A parabolic quantum dot with Rashba coupling in a magnetic field

An electron in the continuum plane has H = ½π² + 18r² + (σ_xπ_y − σ_yπ_x), with π = p + 1.75(−y, x) for a field B = 3.5, Pauli matrices σ and ħ = m = e = 1. Enclose E, the lowest level with J = L_z + σ_z/2 = −1/2.

Bounds, including intermediate ones, are rounded outwards (lower ones down, upper ones up). Relative gaps and percentages come from the printed numbers.

The Fock–Darwin frequencies are Ω = √(36 + 3.0625) = 6.25 and Ω ± B/2 = 8 and 4.5. With n₊ and n₋ circular quanta, L_z = n₊ − n₋ and the energy is 6.25 + 8n₊ + 4.5n₋. The coupling raises n₊ while turning ↑ to ↓, with the squared element (1·8)²(n₊ + 1)/6.25 = 10.24(n₊ + 1), and raises n₋ while turning ↓ to ↑, with 3.24(n₋ + 1). The sector is a chain with energies aᵢ and bonds bᵢ from i to i + 1:
i | n₊, n₋, spin | aᵢ | bᵢ²
0 | 0, 0, ↓ | 6.25 | 3.24
1 | 0, 1, ↑ | 10.75 | 10.24
2 | 1, 1, ↓ | 18.75 | 6.48
3 | 1, 2, ↑ | 23.25 | 20.48
4 | 2, 2, ↓ | 31.25 | 9.72
5 | 2, 3, ↑ | 35.75 | 30.72
6 | 3, 3, ↓ | 43.75 | 12.96
7 | 3, 4, ↑ | 48.25 | 40.96

Read as a gauge field, the coupling costs 1, and the diamagnetic inequality gives H ≥ 6 − 1 = 5. Completing a square on each mode instead leaves 6.25 − 1.28 for ↑ and 6.25 − 0.72 for ↓, so H ≥ 4.97.

Cutting the chain gives upper bounds. For lower bounds, Cauchy–Schwarz trades each bond b of the tail for shifts −w and −b²/w of its two sites. If the tail then stays above ε, there are at most as many levels below ε as negative pivots dᵢ = aᵢ − ε − bᵢ²/dᵢ₊₁.

Keep 3 sites, with w alternating between 0.39 and 0.82 from b₂ on. Site 3 becomes 23.25 − 0.82 − 6.48/0.39 ≥ 5.8146, and site 4 becomes 31.25 − 0.39 − 20.48/0.82 ≥ 5.8843. Every two sites these rise by 4.2 and 0.012. At ε = 5.5191:
  d₂ = 13.2309 − 0.39 ≈ 12.8409
  d₁ = 5.2309 − 10.24/12.8409 ≈ 4.43345
  d₀ = 0.7309 − 3.24/4.43345 ≈ 0.000092
With no negative pivots, E ≥ 5.5191. The plain cut at ε = 5.5225 has
  d₂ = 13.2275
  d₁ = 5.2275 − 10.24/13.2275 ≈ 4.453355
  d₀ = 0.7275 − 3.24/4.453355 ≈ −0.000041
With one negative pivot, E ≤ 5.5225.

Keep 6 sites, with w alternating between 0.82 and 0.31 from b₅ on. Site 6 becomes 43.75 − 0.31 − 30.72/0.82 ≥ 5.976585365, and site 7 becomes 48.25 − 0.82 − 12.96/0.31 ≥ 5.623548387. Every two sites these rise by 0.012 and 2.0. At ε = 5.519240179:
  d₅ = 30.230759821 − 0.82 ≈ 29.41076
  d₄ = 25.730759821 − 9.72/29.41076 ≈ 25.40026853
  d₃ = 17.730759821 − 20.48/25.40026853 ≈ 16.924469133
  d₂ = 13.230759821 − 6.48/16.924469133 ≈ 12.8478822283
  d₁ = 5.230759821 − 10.24/12.8478822283 ≈ 4.43374130713
  d₀ = 0.730759821 − 3.24/4.43374130713 ≈ 0.00000000089
With no negative pivots, E ≥ 5.519240179. The plain cut at ε = 5.519240236 has
  d₅ = 30.230759764
  d₄ = 25.730759764 − 9.72/30.23076 ≈ 25.409233
  d₃ = 17.730759764 − 20.48/25.409233 ≈ 16.92475354
  d₂ = 13.230759764 − 6.48/16.92475354 ≈ 12.847888605
  d₁ = 5.230759764 − 10.24/12.847888605 ≈ 4.4337416457
  d₀ = 0.730759764 − 3.24/4.4337416457 ≈ −0.00000000030
With one negative pivot, E ≤ 5.519240236.

In exact arithmetic, with gaps relative to the oscillator energy 6.25:
sites | first w | lower | upper | relative gap | seconds
1 | 0.74 | 5.50 | 6.26 | 0.12 | 0.04
2 | 0.82 | 5.51 | 5.62 | 0.018 | 0.04
3 | 0.39 | 5.5191 | 5.5225 | 5.4e-4 | 0.04
4 | 0.82 | 5.51923 | 5.51940 | 2.7e-5 | 0.04
5 | 0.34 | 5.5192401 | 5.5192423 | 3.5e-7 | 0.04
6 | 0.82 | 5.519240179 | 5.519240236 | 9.1e-9 | 0.04

The eigenstate's weights on sites 0 to 5 are about 0.8508, 0.1402, 0.0087, 2.0e-4, 6.2e-6 and 7.0e-8 (uncertified). They give ⟨σ_z⟩ ≈ −0.719. Second-order perturbation theory from site 0 gives 6.25 − 3.24/4.5 ≈ 5.5300, which is above the best upper bound by 0.17% of 6.25.

The lowest level at six values of J:
J | without the coupling | lower | upper
3/2 | 14.25 | 12.16799 | 12.16800
1/2 | 6.25 | 5.09890 | 5.09891
−1/2 | 6.25 | 5.51924 | 5.51925
−3/2 | 10.75 | 9.45858 | 9.45859
−5/2 | 15.25 | 13.48545 | 13.48546
−7/2 | 19.75 | 17.56815 | 17.56816
Of these, J = 1/2 is the lowest. Any other J has n₊ ≥ 2 or n₋ ≥ 4, so its quanta carry at least 16. Completing squares with a share 0.3 of that energy absorbs the coupling, and leaves at least 6.25 + 0.7·16 + min(−1.28/0.3, −0.72/0.3) ≥ 13.183, so J = 1/2 is the ground state.